Ground-state positivity for the transverse-field Ising model on a triangle

Each site has a spin ½ with Pauli matrices X, Y, Z, and a string is a product of these. Without a trial state, bound ⟨O⟩ from below in every ground state, for
  (a) H = −2Z₁Z₂ − 2Z₁Z₃ − 2Z₂Z₃ − X₁ − X₂ − X₃
    O = Z₂Z₃
  (b) H = Z₁Z₂ + Z₁Z₃ + Z₂Z₃ − 3X₁ − 3X₂ − 3X₃
    O = X₂

Lower bounds are rounded down. Percentages come from the rounded numbers as printed.

(a) No operator A can lower a ground state's energy E₀, so ⟨A†[H, A]⟩ = ⟨A†(H − E₀)A⟩ ≥ 0. Write Re for the Hermitian part. Squares have nonnegative means in any state. A commutator with H has mean 0 in any eigenstate. Take
  A₁ = 10X₂ + 6iY₂Z₃ + 2iZ₁Y₂ − X₂X₃
    [H, A₁] = −40iZ₁Y₂ − 32Z₁X₂Z₃ − 32X₂ − 40iY₂Z₃ + 4iZ₁X₂Y₃ − 12Y₂Y₃ − 4Y₁Y₂ + 12Z₂Z₃ + 4Z₁Z₂ + 4iZ₁Y₂X₃
    Re(A₁†[H, A₁]) = −640 + 660Z₁Z₂ − 636Z₁Z₃ − 104Z₁Z₂X₃ + 644Z₂Z₃ + 8X₁ + 80X₂ + 112X₃ + 48Z₁X₂Z₃ + 12Y₂Y₃
  A₂ = 10X₃ + 5iZ₂Y₃ + 4iZ₁Y₃
    [H, A₂] = −36Z₁Z₂X₃ − 40iZ₁Y₃ − 40iZ₂Y₃ − 36X₃ − 8Y₁Y₃ − 10Y₂Y₃ + 10Z₂Z₃ + 8Z₁Z₃
    Re(A₂†[H, A₂]) = −720 − 720Z₁Z₂ + 724Z₁Z₃ + 724Z₂Z₃ + 32X₁ + 50X₂ + 82X₃ + 80Z₁Z₂X₃
  A₃ = 7Y₂ − 6iX₂Z₃ − Z₁Y₂Z₃ + iZ₂ − 3Y₂X₃
    A₃†A₃ = 96 − 84Z₂Z₃ − 14Z₁Z₃ − 14X₂ − 42X₃ + 12Z₁Z₂ + 2Z₁X₂Z₃ + 6X₂X₃
  i[H, Y₂Z₃]/2 = −2Z₁X₂Z₃ − 2X₂ + Z₂Z₃ − Y₂Y₃, whose mean is 0
  i[H, Z₂Y₃]/2 = −2Z₁Z₂X₃ − 2X₃ − Y₂Y₃ + Z₂Z₃, whose mean is 0
Let W = Re(A₁†[H, A₁]) + Re(A₂†[H, A₂]) + 5A₃†A₃ + 29(i[H, Y₂Z₃]/2) − 12(i[H, Z₂Y₃]/2), and compare it with O term by term:
operator | coefficient in W | in 965·O
Z₂Z₃ | 644 + 724 + 5·(−84) + 29 − 12 = 965 | 965
Z₁Z₂ | 660 − 720 + 5·12 = 0 | 0
Z₁Z₃ | −636 + 724 + 5·(−14) = 18 | 0
Z₁Z₂X₃ | −104 + 80 − 12·(−2) = 0 | 0
X₁ | 8 + 32 = 40 | 0
X₂ | 80 + 50 + 5·(−14) + 29·(−2) = 2 | 0
X₃ | 112 + 82 + 5·(−42) − 12·(−2) = 8 | 0
Z₁X₂Z₃ | 48 + 5·2 + 29·(−2) = 0 | 0
Y₂Y₃ | 12 + 29·(−1) − 12·(−1) = −5 | 0
X₂X₃ | 5·6 = 30 | 0
1 | −640 − 720 + 5·96 = −880 | 0
So 965·O = W + 880 − 18Z₁Z₃ − 40X₁ − 2X₂ − 8X₃ + 5Y₂Y₃ − 30X₂X₃. As ⟨W⟩ ≥ 0 and no string's mean exceeds 1 in size, ⟨O⟩ ≥ (880 − 18 − 40 − 2 − 8 − 5 − 30)/965 = 777/965 ≥ 0.8051.

Numerically (uncertified) the mean is 0.911, of which the bound proves 88%.

(b) Take
  A₁ = 9Z₂ − 7iY₂
    [H, A₁] = −14Z₁X₂ − 14X₂Z₃ + 54iY₂ − 42Z₂
    Re(A₁†[H, A₁]) = −756 − 98Z₁Z₂ − 98Z₂Z₃ + 780X₂
  A₂ = 6 − 7X₂ + 2iZ₁Y₂ + 2iY₂Z₃
    A₂†A₂ = 93 − 84X₂ + 28Z₁Z₂ + 28Z₂Z₃ + 8Z₁Z₃
Let W = 2Re(A₁†[H, A₁]) + 7A₂†A₂:
operator | in W | in 972·O
X₂ | 2·780 + 7·(−84) = 972 | 972
Z₁Z₂ | 2·(−98) + 7·28 = 0 | 0
Z₂Z₃ | 2·(−98) + 7·28 = 0 | 0
Z₁Z₃ | 7·8 = 56 | 0
1 | 2·(−756) + 7·93 = −861 | 0
So 972·O = W + 861 − 56Z₁Z₃. Thus ⟨O⟩ ≥ (861 − 56)/972 = 805/972 ≥ 0.8281.

Numerically the mean is 0.980, of which the bound proves 85%.